Flux 0 or π in the Hubbard model on a chain with triangles, hexagons and four sites per cell

Spin-½ electrons move on an infinite one-dimensional lattice with sites A, B, C and D in each cell. Each cell's bonds, with the far end's cell offset in brackets, are of three types:
  α: A–B, A–C, B–D, C–D
  β: A–D
  γ: B–B(1), C–C(1)
Coordination numbers are 3 for A and D, and 4 for B and C.

  H = −Σ_bonds t T_ij + Σ_sites U d_i,

with T_ij = Σ_σ (c†_iσ c_jσ + h.c.), n_i = n_i↑ + n_i↓ and d_i = n_i↑ n_i↓. Here t = 1 and U = 6. In a second model t has the opposite sign on A–D, in every cell. Which has the lower ground-state energy per site e, at n = 1/4, 1/2, 1, 5/4 and 3/2 electrons per site?

Bounds are rounded outwards (lower ones down, upper ones up), and a tiny safety margin can shift even round values. Gaps come from the printed numbers.

Only the product of signs around a ring matters. The mean diagonal element of the k-th power of the matrix −t_ij sums closed walks of k steps. For k = 2 to 5 it is 3.5, −3, 23.5 and −35 in the first model, and 3.5, 3, 23.5 and 35 in the second, so rings of three sites tell them apart.

Lower bounds come from Anderson's argument. In a symmetry-averaged state equivalent terms have equal means, so one cell of H − μ Σ n_i has the same mean as any cluster operator h with the same total coefficient for each type of term. That mean is at least the lowest level of h over all particle numbers. The equivalent sites are A ~ D and B ~ C. In the second model the symmetries may change signs of c, so within a type a hopping on a reversed bond counts with a minus sign. The coefficients are optimized on the sites A0 B0 D0 B1, and then on A0 B0 C0 D0 A1 B1 C1 D1, in 2 s a point. Sites are named by position, so B1 is site B of cell 1. Upper bounds are from matrix-product states of bond dimension up to 56. The gap between the two is given relative to the energy that the upper bound gains over uncorrelated sites, filled at random so as to minimize just the on-site terms.

For the first model at n = 1, with sites numbered from 1 as listed, the coefficients on four sites, at μ = 2.25, round to
  h = −4(T_12 + T_23)/2 − T_13 − 2 T_24 + 12(d_1 + d_3)/2 + 9.19 d_2 + 2.81 d_4 − 4.5(n_1 + n_3)/2 − 4.35 n_2 − 0.15 n_4.
With 0, 1, 2, … electrons the lowest levels are about 0.00, −7.04, −11.91, −12.66, −12.739, −10.74, −6.55, −1.40, 6.00. The proved minimum gives e ≥ [−12.7391 + 2.25 × 4]/4 ≥ −0.935.

For the second, the coefficients on four sites, at μ = 1.79, round to
  h = −4(T_12 + T_23)/2 + T_13 − 2 T_24 + 12(d_1 + d_3)/2 + 9.19 d_2 + 2.81 d_4 − 3.58(n_1 + n_3)/2 − 2.87 n_2 − 0.71 n_4.
The levels are about 0.00, −5.44, −8.63, −10.858, −10.899, −8.86, −6.16, 0.67, 9.68. The proved minimum gives e ≥ [−10.8991 + 1.79 × 4]/4 ≥ −0.935.

The table's other lower bounds, including all those on 8 sites, come from separate certificates that are not shown. Unless stated otherwise, what follows uses the better lower bound in each row.
n | model | lower bound, 4 sites | lower bound, 8 sites | upper bound | uncorrelated sites | gap
1/4 | first | −0.891 | −0.840 | −0.743 | 0 | 13%
1/4 | second | −0.751 | −0.697 | −0.563 | 0 | 24%
1/2 | first | −1.523 | −1.202 | −1.114 | 0 | 7.9%
1/2 | second | −1.177 | −0.939 | −0.785 | 0 | 20%
1 | first | −0.935 | −0.805 | −0.540 | 0 | 49%
1 | second | −0.935 | −0.805 | −0.540 | 0 | 49%
5/4 | first | 0.171 | 0.423 | 0.623 | 1.500 | 23%
5/4 | second | 0.065 | 0.203 | 0.409 | 1.500 | 19%
3/2 | first | 1.823 | 2.061 | 2.208 | 3.000 | 19%
3/2 | second | 1.477 | 1.798 | 1.886 | 3.000 | 7.9%

The second energy minus the first lies, at
  n = 1/4: between −0.697 + 0.743 = 0.046 and −0.563 + 0.840 = 0.277, so the first model is lower.
  n = 1/2: between −0.939 + 1.114 = 0.175 and −0.785 + 1.202 = 0.417, so the first model is lower.
  n = 1: between −0.805 + 0.540 = −0.265 and −0.540 + 0.805 = 0.265, so these bounds do not decide. The energies are in fact equal: up to signs of c the second model reverses every t, and so does particle–hole conjugation.
  n = 5/4: between 0.203 − 0.623 = −0.42 and 0.409 − 0.423 = −0.014, so the second model is lower.
  n = 3/2: between 1.798 − 2.208 = −0.41 and 1.886 − 2.061 = −0.175, so the second model is lower.
The 4-site bounds decide none of these. By continuity the two energies cross between n = 1/2 and 5/4.